Proving Temple's hypothesis for ¹A₁, ³B₂ and ¹B₂ in Be₂H⁷⁺ (isosceles triangle with apex angle 120°, R = 0.5 bohr)

Two electrons move in the continuum around fixed nuclei: Be(1) and Be(2) are each a distance R from H, at an angle of 120°, where R = 0.5. In atomic units Ĥ = h₁ + h₂ + 1/r₁₂, with h = −∇²/2 − 4/r_Be(1) − 1/r_H − 4/r_Be(2). Energies omit the nuclear repulsion, 2·4/0.5 + 16/0.866 ≈ 34.48. The point group is C2v, with Be(1) at (0, 0.43, −0.03), H at (0, 0, 0.22) and Be(2) at (0, −0.43, −0.03). In each of the sectors ¹A₁ (totally symmetric), ³B₂ (transforming like y) and ¹B₂, the levels are E₀ ≤ E₁ ≤ …, with each multiplet counted once. How much repulsion must a bound on E₁ keep for Temple's inequality to bound E₀?

Bounds are rounded outwards (lower ones and ρ down, upper ones up). Gaps and widths come from the printed numbers, and the gaps are rounded up.

For a normalized ψ of K symmetrized correlated Gaussians, λ = ⟨Ĥ⟩ is an upper bound and r = (Ĥ − λ)ψ is the residual. If λ < ρ ≤ E₁, then (Ĥ − E₀)(Ĥ − ρ) ≥ 0, which gives Temple's E₀ ≥ λ − ‖r‖²/(ρ − λ). Even with half its kinetic energy, h is certified to stay above −24. So with T the electrons' kinetic energy and any s > 0, Ĥ + c ≥ (T + s)/2 for c = 48 + s/2. Dividing the product by Ĥ + c discounts the residual's short wavelengths, and gives the weighted bound E₀ ≥ λ − μ(ρ + c)/(ρ − λ) for a certified μ ≥ 2⟨r|(T + s)⁻¹|r⟩. Both norms are rounded up far enough to cover the rounding of λ.

The states of h below −2.06 are counted by the eigenvalues above 1 of its Birman–Schwinger kernel. Expanding that in 1950 Sturmians, with a bound on the rest, shows that eigenvalue number 30 is at most 0.96, so there are only 29: 12×a₁ + 7×b₂ + 7×b₁ + 3×a₂. Gaussian orbitals |i⟩ approximate those, and 3×a₁ + 2×b₂ + a₂ + b₁ more, marked °, allow for correlation. Bounds on their residuals prove h ≥ Σ eᵢ|i⟩⟨i| − 2.06(1 − P), where P projects on all 36. These are the main ones used below, with their radius about the centre of charge, their mean inverse distance from each kind of centre (which shows where they sit) and their e:

orbital | √⟨r²⟩ | ⟨1/r_Be(1)⟩ | ⟨1/r_H⟩ | e
1a₁ | 0.504 | 2.61 | 2.40 | −15.900
1b₂ | 0.599 | 2.83 | 1.82 | −13.022
2a₁ | 0.830 | 1.37 | 1.77 | −7.504
4a₁ | 1.0 | 1.42 | 1.24 | −5.605
2b₂ | 1.4 | 1.01 | 0.88 | −4.832
3b₂ | 1.2 | 1.03 | 1.00 | −4.646
5b₂ | 2.6 | 0.55 | 0.51 | −2.619
14a₁° | 1.2 | 2.73 | 1.51 | −1.037
9b₂° | 1.4 | 2.25 | 1.40 | −0.437

Without repulsion a configuration has its bare energy, the sum of its e. A state with an electron outside P is only known to lie above −15.900 − 2.06 = −17.960, a ceiling on every bound from these orbitals. Bazley's projection restores part of the repulsion: by Cauchy–Schwarz, 1/r₁₂ is at least the operator that is (Q r₁₂ Q)⁻¹ on a set Q of configurations and 0 elsewhere, so that replacement lowers every level. A bound is set either by an eigenvalue of the matrix inside Q or by something left outside. Q starts from the lowest two configurations. Each later step adds the lowest one outside if that holds the bound down, and otherwise the one that gains most at that step. The first few give a certificate: with their bare energies D on a diagonal and a rounded matrix M ≥ Q r₁₂ Q, completing squares in D + M⁻¹ − x leaves as many negative ones as there are eigenvalues below x. That is done with the exact M⁻¹ and shown rounded, without terms under 0.0005, and rounding M and x can leave it a little below the table's row for the same configurations. The conclusions use each table's last row, and not these short certificates. Each table also shows how far below λ the two bounds on E₀ fall with that ρ, rounded up.

¹A₁ has 15·16/2 (a₁⊗a₁) + 9·10/2 (b₂⊗b₂) + 8·9/2 (b₁⊗b₁) + 4·5/2 (a₂⊗a₂) = 211 configurations. With K = 256 (90 s), λ = −29.8705917, ‖r‖² = 1.11, s = 10, c = 53 and μ = 4.43×10⁻⁶.

added to Q | its bare energy | ρ set by | ρ | ρ − λ | Temple gap | weighted gap
nothing |  | (1b₂)² | −26.044 | 3.8265917 | 0.291 | 0.0000313
(1a₁)² | −15.900 − 15.900 = −31.800 | (1b₂)² | −26.044 | 3.8265917 | 0.291 | 0.0000313
(1b₂)² | −13.022 − 13.022 = −26.044 | Q's matrix | −24.563 | 5.3075917 | 0.210 | 0.0000238
1b₂ 2b₂ | −13.022 − 4.832 = −17.854 | Q's matrix | −24.529 | 5.3415917 | 0.208 | 0.0000237
1a₁ 4a₁ | −15.900 − 5.605 = −21.505 | Q's matrix | −24.495 | 5.3755917 | 0.207 | 0.0000235
1b₂ 9b₂° | −13.022 − 0.437 = −13.459 | Q's matrix | −24.467 | 5.4035917 | 0.206 | 0.0000234
1a₁ 14a₁° | −15.900 − 1.037 = −16.937 | Q's matrix | −24.443 | 5.4275917 | 0.205 | 0.0000234
all 211 |  | Q's matrix | −24.282 | 5.5885917 | 0.199 | 0.0000228

Dropping the repulsion already gives ρ > λ. For the first three, with x = −24.531:

rows of M | rows of M⁻¹, to four decimals | diagonal of D + M⁻¹ − x
0.649  −0.200  −0.011 | 1.6832  0.4588  0.0613 | −5.5858
−0.200  0.754  −0.151 | 0.4588  1.4799  0.1596 | −0.0331
−0.011  −0.151  1.432 | 0.0613  0.1596  0.7156 | 7.3926

The quadratic form is about 7.393(v₃ + 0.008v₁ + 0.022v₂)² − 5.586(v₁ − 0.082v₂)² + 0.0009v₂². Outside Q nothing is below 1a₁ 2a₁ at −23.404, so E₁ ≥ −24.531, against the table's −24.529.

³B₂ has 15·9 (a₁⊗b₂) + 8·4 (b₁⊗a₂) = 167 configurations. With K = 256 (89 s), λ = −27.6955857, ‖r‖² = 1.11, s = 10, c = 53 and μ = 2.77×10⁻⁶.

added to Q | its bare energy | ρ set by | ρ | ρ − λ | Temple gap | weighted gap
nothing |  | 1a₁ 2b₂ | −20.732 | 6.9635857 | 0.160 | 0.0000129
1a₁ 1b₂ | −15.900 − 13.022 = −28.922 | 1a₁ 2b₂ | −20.732 | 6.9635857 | 0.160 | 0.0000129
1a₁ 2b₂ | −15.900 − 4.832 = −20.732 | 1a₁ 3b₂ | −20.546 | 7.1495857 | 0.156 | 0.0000126
1a₁ 3b₂ | −15.900 − 4.646 = −20.546 | 1b₂ 2a₁ | −20.526 | 7.1695857 | 0.155 | 0.0000126
1b₂ 2a₁ | −13.022 − 7.504 = −20.526 | Q's matrix | −20.027 | 7.6685857 | 0.145 | 0.0000120
1a₁ 5b₂ | −15.900 − 2.619 = −18.519 | Q's matrix | −20.007 | 7.6885857 | 0.145 | 0.0000119
1a₁ 9b₂° | −15.900 − 0.437 = −16.337 | Q's matrix | −19.980 | 7.7155857 | 0.144 | 0.0000119
all 167 |  | Q's matrix | −19.947 | 7.7485857 | 0.144 | 0.0000119

Dropping the repulsion already gives ρ > λ. For the first three, with x = −20.028:

rows of M | rows of M⁻¹, to four decimals | diagonal of D + M⁻¹ − x
0.910  −0.106  0.024 | 1.1089  0.0816  −0.0179 | −7.7851
−0.106  1.428  −0.053 | 0.0816  0.7074  0.0285 | 0.0034
0.024  −0.053  1.247 | −0.0179  0.0285  0.8035 | 0.2855

The quadratic form is about −7.785(v₁ − 0.010v₂ + 0.002v₃)² + 0.286(v₃ + 0.099v₂)² + 0.0014v₂². Outside Q nothing is below 1b₂ 2a₁ at −20.526, so E₁ ≥ −20.526.

¹B₂ has 15·9 (a₁⊗b₂) + 8·4 (b₁⊗a₂) = 167 configurations. With K = 256 (89 s), λ = −26.3906983, ‖r‖² = 1.06, s = 10, c = 53 and μ = 4.18×10⁻⁶.

added to Q | its bare energy | ρ set by | ρ | ρ − λ | Temple gap | weighted gap
nothing |  | 1a₁ 2b₂ | −20.732 | 5.6586983 | 0.188 | 0.0000239
1a₁ 1b₂ | −15.900 − 13.022 = −28.922 | 1a₁ 2b₂ | −20.732 | 5.6586983 | 0.188 | 0.0000239
1a₁ 2b₂ | −15.900 − 4.832 = −20.732 | 1a₁ 3b₂ | −20.546 | 5.8446983 | 0.182 | 0.0000233
1a₁ 3b₂ | −15.900 − 4.646 = −20.546 | 1b₂ 2a₁ | −20.526 | 5.8646983 | 0.181 | 0.0000232
1b₂ 2a₁ | −13.022 − 7.504 = −20.526 | Q's matrix | −20.011 | 6.3796983 | 0.167 | 0.0000217
1a₁ 5b₂ | −15.900 − 2.619 = −18.519 | Q's matrix | −19.989 | 6.4016983 | 0.166 | 0.0000216
1a₁ 9b₂° | −15.900 − 0.437 = −16.337 | Q's matrix | −19.952 | 6.4386983 | 0.165 | 0.0000215
all 167 |  | Q's matrix | −19.900 | 6.4906983 | 0.164 | 0.0000214

Dropping the repulsion already gives ρ > λ. For the first three, with x = −20.012:

rows of M | rows of M⁻¹, to four decimals | diagonal of D + M⁻¹ − x
0.509  −0.121  0.031 | 2.0075  0.1694  −0.0429 | −6.9025
−0.121  1.420  −0.054 | 0.1694  0.7197  0.0272 | −0.0003
0.031  −0.054  1.237 | −0.0429  0.0272  0.8107 | 0.2767

The quadratic form is about −6.902(v₁ − 0.025v₂ + 0.006v₃)² + 0.277(v₃ + 0.094v₂)² + 0.0014v₂². Outside Q nothing is below 1b₂ 2a₁ at −20.526, so E₁ ≥ −20.526.

Below, E₀ is enclosed by λ and the smallest gap. Separate Ritz calculations bound E₁ from above. The width of E₀'s enclosure is given relative to the ionization energy (the ion's ground energy, from a separate trial function, less this level's upper bound: −15.895 + 29.870 = 13.975 for ¹A₁, −15.895 + 27.695 = 11.800 for ³B₂, −15.895 + 26.390 = 10.495 for ¹B₂).

sector | leading configurations of E₀ → E₁ (uncertified) | E₀ | width | E₁ | E₁ − E₀
¹A₁ | (1a₁)² (98%) → (1b₂)² (96%) | [−29.8706145, −29.8705917] | 0.00016% | [−24.282, −24.097] | [5.588, 5.774]
³B₂ | 1a₁ 1b₂ (over 99%) → 1a₁ 2b₂ (97%) | [−27.6955976, −27.6955857] | 0.00010% | [−19.947, −19.929] | [7.748, 7.767]
¹B₂ | 1a₁ 1b₂ (99%) → 1a₁ 2b₂ (95%) | [−26.3907197, −26.3906983] | 0.00020% | [−19.9, −19.854] | [6.490, 6.537]

The second Ritz value of ψ's Gaussians, −19.833 in ³B₂ and −19.793 in ¹B₂, is above E₁ and would be a false ρ. The lowest triplet is ³B₂, as the same methods give ³A₁ ≥ −22.242, ³B₁ ≥ −22.029 and ³A₂ ≥ −19.656.